Three electrons on a ring with two barriers

Three electrons (ħ = m = 1) move in the continuum on a ring of circumference 10, with −5 ≤ x ≤ 5, in the potential v(x) = 0.2χ[−1.5, −0.5] + 0.5χ[0.75, 1.25], where χ is 1 on its interval and 0 elsewhere. They have the softened Coulomb repulsion w(r) = 2/√(r² + 1) along the chord r = (10/π)|sin(πΔx/10)|. E is the lowest doublet without flux. What does a flux Φ of half a quantum do?

Bounds, including those on w and one-electron levels, are rounded outwards (lower ones down, upper ones up). Tabulated gaps come from the printed numbers.

The lowest one-electron levels are:
Φ | orbital | free wavenumber | energy to first order in v | certified at least
0 | 1 | 0 | 0 + 0.045 | 0.032
0 | 2, 3 | ±(1/5)π | 0.197 + 0.045 ± 0.015 | 0.223, 0.263
0 | 4, 5 | ±(2/5)π | 0.790 + 0.045 ± 0.032 | 0.804, 0.862
½ | 1, 2 | ±(1/10)π | 0.049 + 0.045 ± 0.036 | 0.056, 0.120
½ | 3, 4 | ±(3/10)π | 0.444 + 0.045 ± 0.014 | 0.479, 0.498
Dropping w gives E ≥ 2 × 0.032 + 0.223 = 0.287, and w ≥ w(10/π) ≥ 0.599 for each of three pairs raises that to 2.084.

A preliminary trial state gives E ≤ 2.81. Bazley's inequality w ≥ P[P(w + c)⁻¹P]⁻¹P − c holds for any projection P and shift c > 0. If P keeps the orbital products with energy under the cutoff 2.81 + 3c, all others stay at or above 2.81, and a finite matrix gives the bound. Projected singly, the pairs in the orbitals (1,1,2), even or odd under exchange, would trade means for harmonic means:
pair | number | ⟨w⟩ | 1/⟨1/(w + 0.7)⟩ − 0.7
(1,1) even | 1 | 1.051 | 0.952
(1,2) odd | 1.5 | 1.014 − 0.286 ≈ 0.728 | 0.710
(1,2) even | 0.5 | 1.014 + 0.286 ≈ 1.300 | 1.203
First order is about 0.287 + 1.051 + 1.5 × 0.728 + 0.5 × 1.300 ≈ 3.080. The cutoff 4.91 keeps 158 doublets and gives 2.802. The best trial state's main configurations in the first eight orbitals have these uncertified weights.
orbitals | energy | in that matrix's lowest state | in the best trial state
(1,1,2) | 2 × 0.032 + 0.223 = 0.287 | 0.6878 | 0.6875
(2,3,3) | 0.223 + 2 × 0.263 = 0.749 | 0.1001 | 0.1001
(1,2,3) | 0.032 + 0.223 + 0.263 = 0.518 | 0.0993 | 0.0992
(1,2,4) | 0.032 + 0.223 + 0.804 = 1.059 | 0.0414 | 0.0414
(1,3,5) | 0.032 + 0.263 + 0.862 = 1.157 | 0.0292 | 0.0292
(1,1,3) | 2 × 0.032 + 0.263 = 0.327 | 0.0078 | 0.0079
(1,3,4) | 0.032 + 0.263 + 0.804 = 1.099 | 0.0062 | 0.0062
all others | – | 0.0282 | 0.0285

Rayleigh–Ritz gives upper bounds, and gaps are relative to w's effect, 2.52.
c | cutoff | states | lower | upper | gap | time
0.7 | 4.91 | 158 | 2.80232 | 2.80267 | 0.014% | 0.15 s
2 | 8.81 | 406 | 2.802522 | 2.802548 | 0.0010% | 0.28 s
5 | 17.81 | 1188 | 2.8025353 | 2.8025421 | 0.00027% | 1.8 s
So 2.8025353 ≤ E ≤ 2.8025421. Even without w, the enclosures of the orbital energies would leave a gap of 3.8×10⁻⁶. The trial state has ⟨Σw⟩ ≈ 2.35 and largest natural occupations 1.633, 0.954, 0.310, 0.054.

The same method encloses the other states.
state | bound without w | main orbitals and weight | lower | upper | minus E
lowest quartet at Φ = 0 | 0.518 | (1,2,3), 97% | 2.8109154 | 2.8109235 | [0.0083733, 0.0083882]
lowest doublet at Φ = ½ | 0.232 | (1,1,2), 72% | 2.7518505 | 2.7518575 | [−0.0506916, −0.0506778]
lowest quartet at Φ = ½ | 0.655 | (1,2,3), 97% | 2.9434829 | 2.9434895 | [0.1409408, 0.1409542]
The flux lowers the ground state by between 0.0506778 and 0.0506916. The ground state is a doublet at both fluxes.

Other repulsions give:
w | ground state at Φ = 0 | at Φ = ½ | shift
0.2/√(r² + 1) | doublet [0.56272, 0.56273] | doublet [0.50857, 0.50859] | [−0.05416, −0.05413]
0.5/√(r² + 1) | doublet [0.96125, 0.96127] | doublet [0.90750, 0.90752] | [−0.05377, −0.05373]
1/√(r² + 1) | doublet [1.59740, 1.59743] | doublet [1.54482, 1.54484] | [−0.05261, −0.05256]
3/√(r² + 1) | quartet [3.93476, 3.93478] | doublet [3.90875, 3.90878] | [−0.02603, −0.02598]